Inner projections for two electrons on a 4-sphere

Two electrons on the surface of a 4-sphere in ℝ⁵ have H = −½(∇₁² + ∇₂²) + V, with V = 5/r along the chord r, for unit radius. For a radius of 5 bohr the energy is E/25 hartree. E is the lowest level of symmetry ¹P°, whose states are functions of r times z₁ + z₂.

Bounds are rounded outwards (lower ones down, upper ones up). Gaps come from the printed numbers.

Write the state as f(r) times the free state with orbital momenta 0 and 1. On f, H = 2 + K + V, and means ⟨…⟩ have the weight r³(4 − r²)² on [0, 2]. Here Krᵏ = ¼k(k + 8) rᵏ − k(k + 2) rᵏ⁻², so Kr = −3/r + (9/4)r and Kr² = −8 + 5r². Its levels are 0, 5, 12, … ⟨Krᵏ⟩ = 0 and ⟨r⟩ = 128/105 give ⟨r⁻¹⟩ = 32/35, ⟨r²⟩ = 8/5, ⟨r³⟩ = 512/231, ⟨r⁴⟩ = 16/5 and ⟨r⁵⟩ = 2048/429.

Schwarz's inequality gives V ≥ |g⟩⟨g|/⟨g²/V⟩ for any g. Choosing g = (K − ε)f makes this weaker repulsion solvable: it lifts as many of K's levels above ε as the quadratic form G = ⟨fg⟩ + ⟨g²/V⟩ has negative directions. Try f = 1 + (5/3)r, with Kf = −5/r + (15/4)r and 1/V = r/5:
⟨f²⟩ = ⟨1 + (10/3)r + (25/9)r²⟩ = 1 + 256/63 + 40/9 = 599/63
⟨f Kf⟩ = ⟨−5/r − 25/3 + (15/4)r + (25/4)r²⟩ = −32/7 − 25/3 + 32/7 + 10 = 5/3
⟨rf²⟩ = ⟨r + (10/3)r² + (25/9)r³⟩ = 128/105 + 16/3 + 12800/2079 = 132112/10395
⟨rf Kf⟩ = ⟨−5 − (25/3)r + (15/4)r² + (25/4)r³⟩ = −5 − 640/63 + 6 + 3200/231 = 3253/693
⟨r(Kf)²⟩ = ⟨25/r − (75/2)r + (225/16)r³⟩ = 160/7 − 320/7 + 2400/77 = 640/77.
So G ≈ 3.32900 − 11.3856ε + 2.54184ε², negative from 0.314 to 4.165. Hence E − 2 ≥ 4.164. This f has the exact cusp, so (K + V)f = 25/3 + (15/4)r, with mean 4.18976 and variance 0.130. Temple's bound with the free level 5 is 4.029.

At ε = 4.169, one level must be lifted:
f = 1 + 1.8r + 0.44r²
g = −5.4/r − 7.689 − 3.4542r + 0.36564r²
⟨fg⟩ ≈ ⟨−5.4/r − 17.409 − 19.6704r − 9.23508r² − 0.861696r³ + 0.1608816r⁴⟩ ≈ −62.49651
⟨g²/V⟩ ≈ ⟨5.832/r + 16.60824 + 19.285216r + 9.8339551r² + 1.2617371r³ − 0.50519748r⁴ + 0.026738522r⁵⟩ ≈ 62.49187.
G ≈ −0.00464 < 0, so E − 2 ≥ 4.169. Bazley's projection on 1, 2, 4, 8 and 16 of K's eigenfunctions gives 4.101, 4.154, 4.1660, 4.16873 and 4.169211.

Building f from the first n of 1, r, r², …, with Rayleigh–Ritz in the same, encloses E − 2. Gaps are relative to V's shift of this level, about 4.17.
n | lower | upper | gap | time
2 | 4.1656 | 4.1728 | 0.17% | 9 ms
3 | 4.1692894 | 4.1692980 | 0.00021% | 10 ms
4 | 4.169295666 | 4.169295751 | 2.0×10⁻⁶% | 10 ms
So 6.169295666 ≤ E ≤ 6.169295751.